The saturation field of a spin-½ Heisenberg strip with two sites, two triangles and three squares per cell

Each cell n ∈ ℤ has spins aₙ and bₙ of length ½ (ħ = 1), and

H = H₀ − h Sᶻ_total, with H₀ = Σₙ [−aₙ·bₙ − bₙ·aₙ₊₁ + 0.75 (aₙ·bₙ₊₁ + bₙ·aₙ₊₂) − aₙ·aₙ₊₂].

Bracket h_sat, the least h at which the polarized state is a ground state.

Bounds and percentage ranges are rounded outwards (lower ends down, upper ends up), but values after ≈ are rounded to the nearest. Excesses come from the printed numbers.

The polarized state has ⟨H₀⟩ = −3 × 1/4 + 2 × 0.75 × 1/4 = −0.375 per cell. A magnon (one spin lowered by a step) of momentum k costs an eigenvalue of h + T, where the Hermitian matrix T has

T_aa = 1.25 − cos 2k, T_bb = 0.25, T_ab = −0.5 − 0.5 e^(−ik) + 0.375 e^(ik) + 0.375 e^(−2ik).

With u = cos k, det(h + T) = h² − 2u²h + 2.5h − 1.125u³ + u² + (35/32)u − 31/32. This is h(h + 0.5) at k = 0 and (h + 0.25)² at k = π. Over all k, the largest root in h occurs at k ≈ 0.684π. Below it a magnon lowers the energy, so h_sat ≥ h₁ ≈ 0.45907.

For each spin let ν = ½ − Sᶻ and β = S⁺. Then, summing the quadratic form over sites, H = const + β†(h + T)β + V, with

V = Σₙ [−ν(aₙ)ν(bₙ) − ν(bₙ)ν(aₙ₊₁) + 0.75 [ν(aₙ)ν(bₙ₊₁) + ν(bₙ)ν(aₙ₊₂)] − ν(aₙ)ν(aₙ₊₂)].

Magnons attract through ν(aₙ)ν(bₙ), ν(bₙ)ν(aₙ₊₁) and ν(aₙ)ν(aₙ₊₂), so h₁ might not suffice.

N magnons that change H₀ by E prove h_sat ≥ −E/N. On Bloch sums of the magnon pairs a₁b₁, a₁a₃, b₁a₂ and b₁b₂ with momentum π, H₀ changes by [[0.5, 0.375, 0, 0.875], [0.375, 1.5, −0.375, 0], [0, −0.375, 0.5, −0.875], [0.875, 0, −0.875, 0.5]], with lowest level at most −0.8000, so h_sat ≥ 0.4000, not yet above h₁. Each row below limits the span from the first magnon to the last, in sites ordered a₁, b₁, a₂, …, which cramps the larger N.

N | greatest span | states | momentum | mean span | h_sat ≥ | above h₁?
2 | 48 | 96 | 0.65π | 4.2 | 0.4818 | yes
3 | 24 | 552 | 0 | 4.6 | 0.5372 | yes
4 | 16 | 1120 | 0.69π | 9.4 | 0.5005 | yes
5 | 12 | 990 | 0.76π | 8.9 | 0.4473 | no
6 | 12 | 1584 | 0 | 9.6 | 0.4352 | no

The three magnons favour b₁a₂b₂ (27%), b₁b₂b₃ (12%) and a₁b₁a₂ (8.6%), with the rest spread over other configurations.

From above, H is the sum of the translates of

K = −(1/2) (a₁·b₁ + a₂·b₂ + b₁·a₂ + b₂·a₃) + (3/4) (a₁·b₂ + b₁·a₃) − a₁·a₃ − h[(1/3) (aᶻ₁ + aᶻ₂ + aᶻ₃) + (1/2) (bᶻ₁ + bᶻ₂)],

whose polarized state lies below all its states with 1, 2, 3 and 4 magnons beyond h ≈ 0.576, 1.0791, 0.701 and 0.149 respectively (no larger number needs more than the highest of these), so h_sat ≤ 1.080. Longer runs of sites, and added terms that cancel between translates, give these upper bounds:

best cluster tried of each length | equal shares | best terms added | excess over 0.5372 | time
a₁…a₃ | 1.080 | 0.789 | 47% | 0.07 s
a₁…b₃ | 1.040 | 0.787 | 47% | 0.07 s
a₁…a₄ | 0.831 | 0.660 | 23% | 0.09 s
a₁…b₄ | 0.947 | 0.630 | 17% | 0.3 s
a₁…a₅ | 0.796 | 0.618 | 15% | 4 s

So 0.5372 ≤ h_sat ≤ 0.618, which exceeds h₁ by 17.0 to 34.7%. The lower bound comes from the row with N = 3 and greatest span 24, and the upper from the row a₁…a₅, by separate certificates that are not printed.